Extended Bose–Hubbard model on the triangular lattice at filling 1/2

Each site of the infinite triangular lattice holds any number of bosons, n = b†b. A site has 6 neighbours.
H = −Σ_⟨ij⟩ K_ij + Σ_⟨ij⟩ n_i n_j + Σ u_i, with K_ij = b_i†b_j + h.c. and u = (5/2)n(n − 1).
Bound e, the lowest energy per site at mean density ⟨n⟩ = 1/2.

Bounds and percentage ranges are rounded outwards (lower ends down, upper ends up). Gaps and other percentages come from the printed numbers.

Anderson's bound writes H as a sum of overlapping cluster Hamiltonians h, each at least its lowest level. A chemical potential handles the density: replacing u by v = u + n shifts e by 0.5. Each h conserves N = Σ n, so small N can be diagonalized (levels at or near the minimum are rounded down, to certified floors). For the tail of large N, h is bounded by a sum of one-site floors, since ±K_ij ≤ n_i + n_j, and n_i n_j ≥ 0.
A bond has h = −K₁₂ + n₁n₂ + (1/6)(v₁ + v₂). On |1, 1⟩, |2, 0⟩ (symmetrized) it is [4/3, −2; −2, 7/6]. For N = 0…5 the lowest levels are 0, −0.8334, −0.752, 0.245, 2.155, 4.98. For whole n the floor is (5/12)n² − 1.25n ≥ n − 3 on each end, so h ≥ N − 6, which is at least 0 from N = 6 on. So e ≥ −0.5 + 3 × (−0.8334) ≥ −3.001.

For the star of bonds around a site, let h be 0.62u + 0.81n at the centre, plus the mean of 0.38u + 0.78n − 3K + 3n n_centre over its 6 neighbours. For N = 0…6 the lowest levels are 0, −0.801, −1.144, −1.2775, −1.2767, −1.175, −0.992, and none is below −0.736 from there to N = 22. For whole n the floor is 1.55n² − 3.74n ≥ 0.6n − 2.79 on the centre and (19/120)n² − (317/600)n ≥ 0.6n − 1.98 on each of 6 tips, so h ≥ 0.6N − 14.67, which is at least −0.87 from N = 23 on. The stars add up to H with u replaced by u + 1.59n, so e ≥ −0.795 − 1.2775 ≥ −2.073.

Trial states bound e from above. The best Gutzwiller product of one-site states that was found has probabilities P(0), P(1), … ≈ 0.566, 0.371, 0.059, 0.004, <0.001, … with |⟨b⟩| = 0.69. From its unrounded amplitudes, on-site energy 0.3501, neighbours' interaction 0.75 and hopping −2.8876 give e ≤ −1.787. Products of clusters of 2 sites, holding 1/6 of the bonds, give −1.802. Those of 3 sites, holding 1/3 of the bonds, give −1.820. Those of 4 sites, holding 5/12 of the bonds, give −1.829.

In the table, a cluster's bonds first have equal weights within a class, each with its share of its ends. Then each u, n, K_ij and n_i n_j gets its own weight. The chemical potential is optimized for every entry. Sectors up to the listed N are certified one by one, on symmetric states, which hold the lowest level by Perron–Frobenius. A star's rim is the bonds among its tips. An asterisk means that the tail's floor is reached, so a higher N could do better. Gaps from the reweighted bounds to −1.829 are relative to T = 2.87, the size of the hopping energy in the cluster product.
clusters | sites | N ≤ | states in the largest sector | e ≥ (equal) | e ≥ (reweighted) | gap | seconds
bonds | 2 | 24 | 13 | −3.001 | −3.001 | 41% | 0.06
triangles | 3 | 10 | 14 | −2.397 | −2.397 | 20% | 0.03
two triangles on one bond | 4 | 12 | 140 | −2.348 | −2.337 | 18% | 0.2
stars | 7 | 26 | 4542 | −2.085 | −2.073 | 8.5% | 2
stars with their rims | 7 | 21 | 25699 | −2.109 | −2.071* | 8.4% | 10

For the stars with their rims, leaving the weights of n, of u or of the bonds unoptimized gives −2.074, −2.089 or −2.107. With all weights free, also making equivalent sites agree on every P(n) up to n = 4 adds nothing visible. Thus −2.071 ≤ e ≤ −1.829, and the Gutzwiller bound is too high by 1.4% to 9.9% of T.

With the hopping scaled by s, using reweighted stars:
s | e ≥ | Gutzwiller e ≤ | its largest |⟨b⟩|
1/4 | −0.084 | 0.262 | 0.63
1/2 | −0.628 | −0.378 | 0.67
3/4 | −1.343 | −1.072 | 0.69
5/4 | −2.809 | −2.513 | 0.70
3/2 | −3.549 | −3.246 | 0.70
2 | −5.036 | −4.722 | 0.70
As e is concave in s, the true hopping energy at s = 1 is at least (−5.036 + 1.829)/1 = −3.207 and at most (−1.829 + 0.628)/0.5 = −2.402.